Quantum bond vibrations in an acyclic C₁₂H₁₄ skeleton

In a Su–Schrieffer–Heeger model without Coulomb terms, 12 π electrons in all, each of spin ½, move on 12 carbon atoms, bonded along 1–2–3–4–5–6–7–8, 3–11–12, 6–9–10. The one-electron matrix h has −t on each of the 11 bonds, and each t is the coordinate of its own untruncated oscillator, with the potential (t − 1)²/κ and the quantum ω. In units of an unstrained bond's hopping, κ = 0.4 and ω = 0.1. Enclose the ground energy E, counted from the free oscillators' zero-point energy.

Bounds are rounded outwards (lower ones down, upper ones up), and both terms of a bond's energy are rounded so as to lower it. The tables' gaps come from the printed numbers.

At t = 1, det(x + h) = (x − 1)³(x + 1)³(x³ − 4x − 1)(x³ − 4x + 1). The occupied Hückel levels are −2.115, −1.861, −1.000, −1.000, −1.000, −0.254, which give −14.460. A Lewis structure that doubles 1–2, 3–4, 5–6, 7–8, 9–10, 11–12, at t = 1.4, gives E ≤ −6·2.4 = −14.4.

At any geometry the electrons' energy is at least −tr|X|, with X = h − μ, and tr|X| ≤ tr(A + XA⁻¹X)/2 for every matrix A > 0. That is quadratic in the t's, so H lies above a set of softened harmonic oscillators. For μ = 0 and a diagonal A, each atom adds −A/2. A bond gains −ct², with c the mean of 1/A on its two atoms, and its ground energy is −c/(1 − κc) + (ω/2)(√(1 − κc) − 1).
A = 1.8, as in McClelland's bound, gives E ≥ −12·0.9 − 11(0.7143 + 0.006) = −18.7233. Better, take A = 1.4 on the four atoms with one bond, 1.8 on the six atoms with two bonds and 2.2 on the two atoms with three bonds:
four bonds of type 1–2: c = 40/63, 1 − κc = 47/63, energy −0.8511 − 0.0069
one bond of type 2–2: c = 5/9, 1 − κc = 7/9, energy −0.7143 − 0.006
six bonds of type 2–3: c = 50/99, 1 − κc = 79/99, energy −0.633 − 0.0054
So E ≥ −(4·1.4 + 6·1.8 + 2·2.2)/2 − 4·0.858 − 1·0.7203 − 6·0.6384 = −18.3827.

From above, relaxing the bonds to t = 1 + κp, with p the bond order, moves the levels to −2.61, −2.29, −1.36, −1.36, −1.30, −0.40, at an elastic cost of 2.100. From the unrounded levels, that determinant gives E ≤ −16.534, and mixing in states with one phonon and one electron–hole pair gives E ≤ −16.555 (30 ms). The unrounded levels' HOMO–LUMO gap goes from 0.508 to 0.791. The tables give upper minus lower bound relative to the upper bound's gain over Hückel, here 2.095. The choice A = |X|, with μ at the Fermi level, makes the inequality exact at one geometry. At the relaxed one its diagonal is 1.23, 1.70, 1.87, 1.58, 1.58, 1.87, 1.70, 1.23, 1.70, 1.23, 1.70, 1.23. The first two rows are worked above, and each later bound is a separate certificate with a full matrix A.
A | E ≥ | gap
a number | −18.7233 | 103%
by number of bonds | −18.3827 | 87%
|X| with every t ≈ 1.26 | −16.805 | 12%
|X| at the relaxed geometry | −16.647 | 4.4%
optimized (8 ms) | −16.645 | 4.3%

At the relaxed geometry the comparison potential touches the true one and is convex, so for classical nuclei that geometry is the global minimum (to 10⁻⁶ in energy). The optimized A leaves frequencies of 0.70, 0.73, 0.74, 0.74, 0.75, 0.79, 0.86, 0.87, 0.87, 0.89, 0.90 times ω. Against the determinant it loses 0.111, 1.7% of that in the potential's minimum and 98.3% in zero-point energy, while the phonon admixture gains 0.021. Uncertified:
bonds | Hückel p | relaxed t | mean t in the lower bound
1–2, 7–8, 9–10, 11–12 | 0.88 | 1.36 | 1.36
2–3, 3–11, 6–7, 6–9 | 0.45 | 1.16 | 1.16
3–4, 5–6 | 0.66 | 1.29 | 1.28
4–5 | 0.59 | 1.22 | 1.22

one change | range of relaxed t | E ≥, relaxed A | E ≥, optimized A | E ≤ | gap
ω = 0.03 | as above | −16.569 | −16.569 | −16.541 | 1.3%
ω = 0.3 | as above | −16.871 | −16.855 | −16.590 | 12%
ω = 0.5 | as above | −17.095 | −17.055 | −16.620 | 20%
ω = 1 | as above | −17.655 | −17.520 | −16.680 | 38%
κ = 0.1 | 1.04 to 1.09 | −15.007 | −15.007 | −14.980 | 5.2%
κ = 0.2 | 1.09 to 1.18 | −15.553 | −15.553 | −15.502 | 4.9%
κ = 0.3 | 1.13 to 1.27 | −16.100 | −16.099 | −16.027 | 4.6%
κ = 1.2 | 1.39 to 2.13 | −21.067 | −21.063 | −20.871 | 3.0%
κ = 1.5 | 1.45 to 2.43 | −22.751 | −22.747 | −22.532 | 2.7%